Ground-state phase diagram of the lattice gas on the lattice of corner-sharing octahedra

The infinite lattice of corner-sharing octahedra consists of the integer points (x, y, z) with exactly one odd coordinate, with metric R² = x² + y² + z². Each site has an occupation n = 0 or 1, and H = Σ V nᵢnⱼ + Σ W nᵢnⱼnₖ − Σ μ nᵢ, counting each pair once, with couplings labelled by symmetry class. W acts on every image of the right triangle (−1,0,0), (1,0,0), (0,1,0) (4 per site).

class | R² | example | pairs per site
1 | 2 | (1,0,0) to (0,1,0) | 4

Bound the ground-state energy per site, E₀, for all real V₁, W and μ.

With spatial averages θ = ⟨n⟩, P = ⟨nᵢnⱼ⟩ and T = ⟨nᵢnⱼnₖ⟩, the energy per site is E = −μθ + 4V₁P₁ + 4WT. An inequality that holds in every state of a small cluster can be averaged over all the cluster's symmetry images. That makes it a linear constraint on these moments in any configuration, periodic or not. Below, a, b, c, … are the values on a cluster's sites, in order, and brackets give the classes of their pairs.

On the pair a (1,0,0), b (0,1,0) [in class 1], L₁ = ⟨(1−a)(1−b)⟩ = 1 − 2θ + P₁ ≥ 0.
On the right triangle a (−1,0,0), b (1,0,0), c (0,1,0) [ac, bc in class 1; abc in T], ⟨ac(1−b) + bc(1−a)⟩ = 2P₁ − 2T, so L₂ = P₁ − T ≥ 0.
On the sites of L₂, L₃ = ⟨c(1−a)(1−b)⟩ = θ − 2P₁ + T ≥ 0.
On (1,0,0), (0,1,0), (0,0,1) [all pairs in class 1], the integer N = a+b+c has ⟨N⟩ = 3θ and ⟨N²⟩ = 3θ + 6P₁, so (N−1)(N−2) ≥ 0 gives L₄ = 1 − 3θ + 3P₁ ≥ 0.
On a (0,−1,0), b (−1,0,0), c (1,0,0), d (0,1,0), e (0,0,1), add these lines, whose means follow the arrows:
  −(a + b + c + d) − 2e → −6θ
  ae + be + ce + de → 4P₁
  abc + abd + acd + bcd → 4T
Over 2⁵ states the least sum is −2, so L₅ = 1 − 3θ + 2P₁ + 2T ≥ 0.
On the regular octahedron a (0,0,−1), b (0,−1,0), c (−1,0,0), d (1,0,0), e (0,1,0), f (0,0,1), add:
  −4(a + b + c + d + e + f) → −24θ
  ab + ac + ad + ae + bc + bd + bf + ce + cf + de + df + ef → 12P₁
  abe + abf + acd + acf + adf + aef + bcd + bce + bde + bef + cde + cdf → 12T
Over 2⁶ states the least sum is −9, so L₆ = 3 − 8θ + 4P₁ + 4T ≥ 0.
On the sites of L₆, add:
  −10(a + b + c + d + e + f) → −60θ
  2(ab + ac + ad + ae + bc + bd + bf + ce + cf + de + df + ef) → 24P₁
  abe + abf + acd + acf + adf + aef + bcd + bce + bde + bef + cde + cdf → 12T
Over 2⁶ states the least sum is −28, so L₇ = 7 − 15θ + 6P₁ + 3T ≥ 0.
On the sites of L₆, add:
  −7(a + b + c + d + e + f) → −42θ
  2(ab + ac + ad + ae + bc + bd + bf + ce + cf + de + df + ef) → 24P₁
  abe + abf + acd + acf + adf + aef + bcd + bce + bde + bef + cde + cdf → 12T
Over 2⁶ states the least sum is −16, so L₈ = 8 − 21θ + 12P₁ + 6T ≥ 0.

These, with the obvious T ≥ 0, enclose a polytope with 8 vertices. As E is linear, its least value at a vertex bounds E₀ from below.

vertex | k with Lₖ = 0 | θ | P₁ | T | E
I | 1, 2, 3 | 1 | 1 | 1 | 4V₁ + 4W − μ
II | 1, 2, 4, 7, 8 | 2/3 | 1/3 | 1/3 | (4V₁ + 4W − 2μ)/3
III | 2, 4, 5 | 1/3 | 0 | 0 | −μ/3
IV | 2, 3 | 0 | 0 | 0 | 0
V | 1, 3, 7 | 5/6 | 2/3 | 1/2 | (16V₁ + 12W − 5μ)/6
VI | 3, 6, 7, 8 | 2/3 | 5/12 | 1/6 | (5V₁ + 2W − 2μ)/3
VII | 3, 5, 6 | 1/2 | 1/4 | 0 | (2V₁ − μ)/2
VIII | 4, 5, 6, 8 | 1/2 | 1/6 | 1/12 | (4V₁ + 2W − 3μ)/6

Periodic structures realize these:
I: the full lattice.
II: vacancies only where x ≡ 1 mod 2 (3-site cell, space group P4/mmm).
III: particles only where z ≡ 1 mod 2 (3-site cell, space group P4/mmm).
IV: the empty lattice.
V: vacancies only at (0,0,1), with periods (2,2,0), (2,0,2), (0,2,2) (6-site cell, space group I4/mmm).
VI: vacancies only at (0,1,0), (1,0,2), with periods (2,2,0), (2,0,2), (0,2,2) (6-site cell, space group Imma).
VII: particles only where x + y − z ≡ 1 mod 4 (6-site cell, space group R-3m).
VIII: particles only at (1,0,0), (0,0,1), (0,0,3), with periods (2,2,0), (2,0,2), (0,2,2) (6-site cell, space group Fmmm).

As all 8 are realized, the bound is always exact. A realized vertex is a ground state wherever no adjacent vertex (in brackets) is lower, for example:
II: 8V₁ + 8W ≥ μ (I), μ ≥ 4V₁ + 4W (III), 8V₁ + 4W ≥ μ (V), V₁ ≥ 2W (VI), μ ≥ 4V₁ + 6W (VIII).
III: 4V₁ + 4W ≥ μ (II), μ ≥ 0 (IV), 6V₁ ≥ μ (VII), 4V₁ + 2W ≥ μ (VIII).
IV: 4V₁ + 4W ≥ μ (I), μ ≤ 0 (III), 2V₁ ≥ μ (VII).
V: 8V₁ + 12W ≥ μ (I), μ ≥ 8V₁ + 4W (II), μ ≥ 6V₁ + 8W (VI).
VI: 2W ≥ V₁ (II), 6V₁ + 8W ≥ μ (V), μ ≥ 4V₁ + 4W (VII), μ ≥ 6V₁ + 2W (VIII).
VII: μ ≥ 6V₁ (III), μ ≥ 2V₁ (IV), 4V₁ + 4W ≥ μ (VI), W ≥ V₁ (VIII).
VIII: 4V₁ + 6W ≥ μ (II), μ ≥ 4V₁ + 2W (III), 6V₁ + 2W ≥ μ (VI), V₁ ≥ W (VII).

The last table starts from the box in which each moment has its own range, and admits the Lₖ by cluster size. It counts the region's vertices and those that a structure realizes. The searches whose results were kept took 0.2 s, with candidate clusters and inequalities already listed.

inequalities | vertices | realized | relative volume
none | 8 | 2 | 45.1
up to 2 sites | 8 | 2 | 33.8
up to 3 sites | 5 | 4 | 1.11
up to 5 sites | 7 | 5 | 1.06
up to 6 sites | 8 | 8 | 1.00